A donor in a flat parabolic dot and a perpendicular magnetic field

The confinement has ω_x = 1 and ω_y = 2, and B = 3 lies along z. In effective atomic units and without spin, H = ½(p + A)² + ½x² + 2y² − 1/r, with A = (−2y, x). Enclose E, the lowest level with odd parity under (x, y) → (−x, −y), in the 2D continuum.

Bounds, including intermediate ones, are rounded outwards (lower ones down, upper ones up). Gaps and percentages come from the printed numbers.

Expanded, H = H₀ − 1/r with H₀ = ½p² + x² + 4y² + x p_y − 2y p_x. Its normal modes have Ω⁴ − 14Ω² + 4 = 0, or Ω = 0.54018 and 3.7025, with one quantum of 0.54018 for the odd parity. So its spectrum in the sector starts at E₀ ≈ 2.662.

By the diamagnetic inequality, 0.41(p + A)² − 1/r ≥ −2/0.82. The rest of H is at least 1.039, so E ≥ −1.401. Giving 0.15p² to the attraction puts its level n = 3/2 at −(2/9)/0.3. Then H₀ − 0.15p² has Ω⁴ − 11Ω² + 0.64 = 0, or Ω = 0.2419 and 3.308, with one quantum of 0.2419 for the odd parity, so it's at least 2.016. Together, E ≥ 1.275. From above, the trial function r e^(−λr) with n, m = 3/2, −1 has ⟨H⟩ = 0.5λ² − (2/3)λ − 1.5 + 12.5/λ², and λ = 2.4 gives E ≤ 1.951.

To prove E ≥ ε, show that H − ε has no negative eigenvalue. For a share t of the kinetic energy, write H − ε = [t(p² + λ²)/2 − 1/r] + W. The bracket is diagonal in the Sturmians, which are Coulomb functions with the common exponent λ and ⟨1/r⟩ = 1. Its entries are tλn − 1, with n = radial nodes + |m| + ½, so only the first few are negative. If W ≥ 0, then W ≥ WP(PWP)⁻¹PW for any projector P (Aronszajn), and with P on a few Sturmians that leaves a finite matrix.

Now P takes all Sturmians with n ≤ N. The upper bound is Rayleigh–Ritz's in the same shells, with its own λ, and both are checked in interval arithmetic.
N | functions | λ | t | lower | upper | gap/binding | seconds, given λ
3/2 | 2 | 2.9 | 0.21 | 1.340 | 1.82 | 0.37 | 0.03
5/2 | 4 | 2.4 | 0.262 | 1.351 | 1.51 | 0.12 | 0.04
7/2 | 8 | 3 | 0.1982 | 1.356 | 1.418 | 0.048 | 0.06
11/2 | 18 | 4 | 0.1293 | 1.3636 | 1.3711 | 0.0058 | 0.06
15/2 | 32 | 4 | 0.129 | 1.36663 | 1.36734 | 5.5e-4 | 0.09
21/2 | 60 | 5 | 0.08919 | 1.367151 | 1.3671685 | 1.4e-5 | 0.1
29/2 | 112 | 6 | 0.064 | 1.36716611 | 1.36716623 | 9.3e-8 | 0.06
With E₀ ≈ 2.661501857, the binding energy obeys 1.29433562 ≤ E₀ − E ≤ 1.29433575, and relative gaps use its lower end. The earlier lower bounds fall short of the best upper one by 214% (diamagnetic inequality) and 7.1% (shared kinetic energy). For a host like InAs (mass 0.023, permittivity 15) the energy unit is 2.78 meV, so this level lies about 3.60 meV below E₀ at 1.66 T.

Keeping only the lowest angular momenta, at N = 21/2 and the same λ, with t searched afresh:
max abs(m) | its weight in ψ at N = 29/2 (uncertified) | lower | upper
1 | 0.9913 | 1.352 | 1.395
3 | 0.0085 | 1.3660 | 1.3684
5 | 1.8e-4 | 1.36705 | 1.367211
7 | 3.8e-6 | 1.367147 | 1.3671698

The best Ritz function's moments (uncertified), with the first trial's in brackets, are ⟨1/r⟩ ≈ 1.39 (1.60), ⟨x²⟩ ≈ 0.599 (0.434), ⟨y²⟩ ≈ 0.277 (0.434) and ⟨L_z⟩ ≈ −0.912 (−1.00).

Other levels, bounded the same way:
sector | level | lower | upper | level − E ≥ | ≤
even m | 1 | −1.3844 | −1.3842 | −2.7516 | −2.7513

The sector's lowest level of H + gy² is concave in g, and its slope is the mean ⟨y²⟩. So the chords between lower bounds at ±g and E ≤ 1.36716623 enclose that mean.
g | lower at g | lower at −g | mean ≥ | ≤
0.1 | 1.39449915 | 1.33918571 | 0.2733 | 0.2799
0.01 | 1.36992792 | 1.36439784 | 0.27616 | 0.27684
0.002 | 1.36771899 | 1.36661298 | 0.27638 | 0.27663